Moment hierarchy for the transverse-field Ising ferromagnet on a four-coordinated cubic net, h = 3

Spins 1/2 with Pauli matrices X, Y, Z sit on an infinite four-coordinated cubic net. Its 3D cell has twelve sites (A1 to A12), and A4(−1,0,0) is A4 shifted by (−1,0,0) cells. Each cell's 24 bonds are equivalent, with J = −1: A1–A2, A1–A3, A1–A4(−1,0,0), A1–A9(0,1,0), A2–A8, A2–A9, A2–A12, A3–A4, A3–A5, A3–A8, A4–A6, A4–A11(0,0,−1), A5–A6, A5–A7(0,1,0), A5–A8(1,1,1), A6–A7, A6–A11, A7–A10, A7–A12(1,0,0), A8–A12(0,0,−1), A9–A10, A9–A11(−1,−1,−1), A10–A11, A10–A12.
H = Σ J ZᵢZⱼ − h Σ Xᵢ counts each bond once, with h = 3. Bound the ground-state energy per site, e.

Bounds and proved ranges are rounded outwards (lower ends down, upper ends up), and a tiny safety margin can shift even round values. Gaps and percentages come from the printed numbers.

Let z be the mean of ⟨ZZ⟩ over the bonds and x that of ⟨X⟩ over the sites. Then e = −2z − 3x. Squares give a first bound. Products are symmetrized, so that anticommuting strings cancel, and a string outside H is bounded by ±1.
Call A1 site 0 and A2, A3, A4(−1,0,0), A9(0,1,0) sites 1 to 4, with T₁ = Z₀Z₁+Z₀Z₂+Z₀Z₃+Z₀Z₄ and T₂ = X₀. For V = −1.2 + 0.17 T₁ + T₂,
  0 ≤ V² = 1.44 − 0.408 T₁ − 2.4 T₂ + 0.0289 T₁² + 0.34 T₁T₂ + T₂².
On average T₁ = 4z, T₂ = x, T₁² ≤ 16, T₁T₂ = 0 and T₂² = 1, so −1.632 z − 2.4 x ≥ −2.9024.
Multiplying by 1.225 gives e ≥ −3.55544 + R, with the remainder R = −0.0008 z − 0.06 x. Since z ≤ 1 and x ≤ 1, R ≥ −0.0608. So e ≥ −3.6163.

Any state bounds e from above. These repeat a unit along the given cell vectors, perhaps with commuting or disjoint gates on top, so that interval arithmetic can evaluate them on the infinite lattice.
optimized unit | repeated by | e ≤
twelve unentangled spins | (1,0,0) (0,1,0) (0,0,1) | −3.125 + 10⁻⁶
twelve spins with 24 commuting gates exp(−iθSᶻSᶻ), one a bond, in local axes | (1,0,0) (0,1,0) (0,0,1) | −3.1802
one 16-site and one 8-site cluster | (1,1,0) (1,0,1) (0,1,1) | −3.1588
one 12-site cluster joined by three 4-site gates | (1,0,0) (0,1,0) (0,0,1) | −3.1833

The matrix ⟨P†Q⟩ over any list of operators is positive semidefinite in every state. A ground state averaged over symmetries keeps its energy, so entries can be equated under translations and 48 point operations, and many vanish or coincide by spin symmetries and time reversal. Optimizing over the remaining entries, or moments, is a semidefinite program, whose dual certificate is verified in interval arithmetic. The list is centred on A1, with 1 included, and reach is the sum of an operator's sites' distances from the centre, in bonds. For example, with A1, A2, A3, A4(−1,0,0) as sites 0 to 3, the matrix's real part includes
P \ Q | Z₀ | Z₁ | Z₂ | Z₃ | iY₀
Z₀ | 1 | z | z | z | x
Z₁ | z | 1 | ⟨Z₁Z₂⟩ | ⟨Z₁Z₃⟩ | 0
Z₂ | z | ⟨Z₁Z₂⟩ | 1 | ⟨Z₂Z₃⟩ | 0
Z₃ | z | ⟨Z₁Z₃⟩ | ⟨Z₂Z₃⟩ | 1 | 0
iY₀ | x | 0 | 0 | 0 | 1

rung | operators added (how many) | moments | e ≥ | relative gap to −3.1833 | uncertified z, x | seconds
1 | X, Y, Z to reach 1 (15); H's own bond strings to reach 1 (4) | 16 | −3.3287 | 4.6% | 0.44, 0.82 | <0.1
2 | X, Y, Z to reach 2 (45); H's own bond strings to reach 5 (44) | 185 | −3.2471 | 2.0% | 0.40, 0.82 | <0.1
3 | other Pauli strings on bonds to reach 1 (32) | 297 | −3.2289 | 1.4% | 0.36, 0.84 | 0.1
4 | products of spins two steps apart to reach 2 (144) | 940 | −3.2212 | 1.2% | 0.34, 0.85 | 0.9
5 | three-spin products to reach 2 (162) | 1308 | −3.2196 | 1.1% | 0.33, 0.85 | 3
6 | X, Y, Z to reach 3 (111); other Pauli strings on bonds to reach 3 (128) | 3472 | −3.2032 | 0.63% | 0.33, 0.85 | 13
Three-spin products live on connected triples.

Starting from rung 5's −3.2196, each group of operators is either dropped or extended by one shell, and the extensions' gains were used to choose rung 6:
operators | e ≥ if dropped | next reach (how many) | moments | e ≥ if extended
X, Y, Z | −3.2201 | 3 (111) | 2501 | −3.2048
H's own bond strings | −3.2206 | 7 (104) | 2530 | −3.2193
other Pauli strings on bonds | −3.2201 | 3 (128) | 2565 | −3.2177
products of spins two steps apart | −3.2233 | not run | – | –
three-spin products | −3.2212 | not run | – | –
Dropping products of spins two steps apart costs most, 0.0037 or 10% of that rung's gap. Of the extensions that were run, that of X, Y, Z gains most, 0.0148 or 41% of that rung's gap. Adding other Pauli strings on bonds gained 0.0182 at first, but only 0.0005 of that is lost by dropping them now.

Rung 6 raises the −3.6163 worked out above to −3.2032, with a separate certificate that isn't printed. So −3.2032 ≤ e ≤ −3.1833, which is 0.0583 to 0.0782 below the unentangled state's −3.125. Quantum Monte Carlo on 768 sites at temperature 1/10 gives an uncertified −3.1909 ± 0.0006, 62% of the way from the lower bound to the upper. Minimizing and maximizing a mean under rung 5 and e ≤ −3.1833 bounds it too.
symmetry-averaged mean | rung 6, uncertified | best trial state | proved range
z | 0.328 | 0.341 | 0.159 to 0.528
x | 0.849 | 0.834 | 0.709 to 0.955
ZZ on A1–A8 (2 steps) | 0.264 | not run | 0.049 to 0.507
ZZ on A1–A5 (2 steps) | 0.244 | not run | 0.030 to 0.498
ZZ on A1–A6 (3 steps) | 0.234 | not run | −0.007 to 0.502
ZZ on A1–A7(−1,0,0) (3 steps) | 0.233 | not run | −0.045 to 0.521
ZZ on A1–A7(−1,0,−1) (4 steps) | 0.229 | not run | not run

At other values of h, rung 5 and a state with commuting gates, its repeating unit and angles chosen afresh for each row, give these bounds, beside the rung's uncertified means:
h | e ≥ | e ≤ | relative gap | z | x | ZZ on A1–A8
0 | −2.0001 | −1.9999 | 0.010% | 1.00 | 0.00 | 1.00
1 | −2.1259 | −2.1256 | 0.014% | 0.94 | 0.25 | 0.94
2 | −2.5182 | −2.5104 | 0.31% | 0.72 | 0.54 | 0.71
4 | −4.1378 | −4.1204 | 0.42% | 0.16 | 0.95 | 0.08
5 | −5.1051 | −5.0976 | 0.15% | 0.11 | 0.98 | 0.04
7 | −7.0730 | −7.0705 | 0.035% | 0.07 | 0.99 | 0.02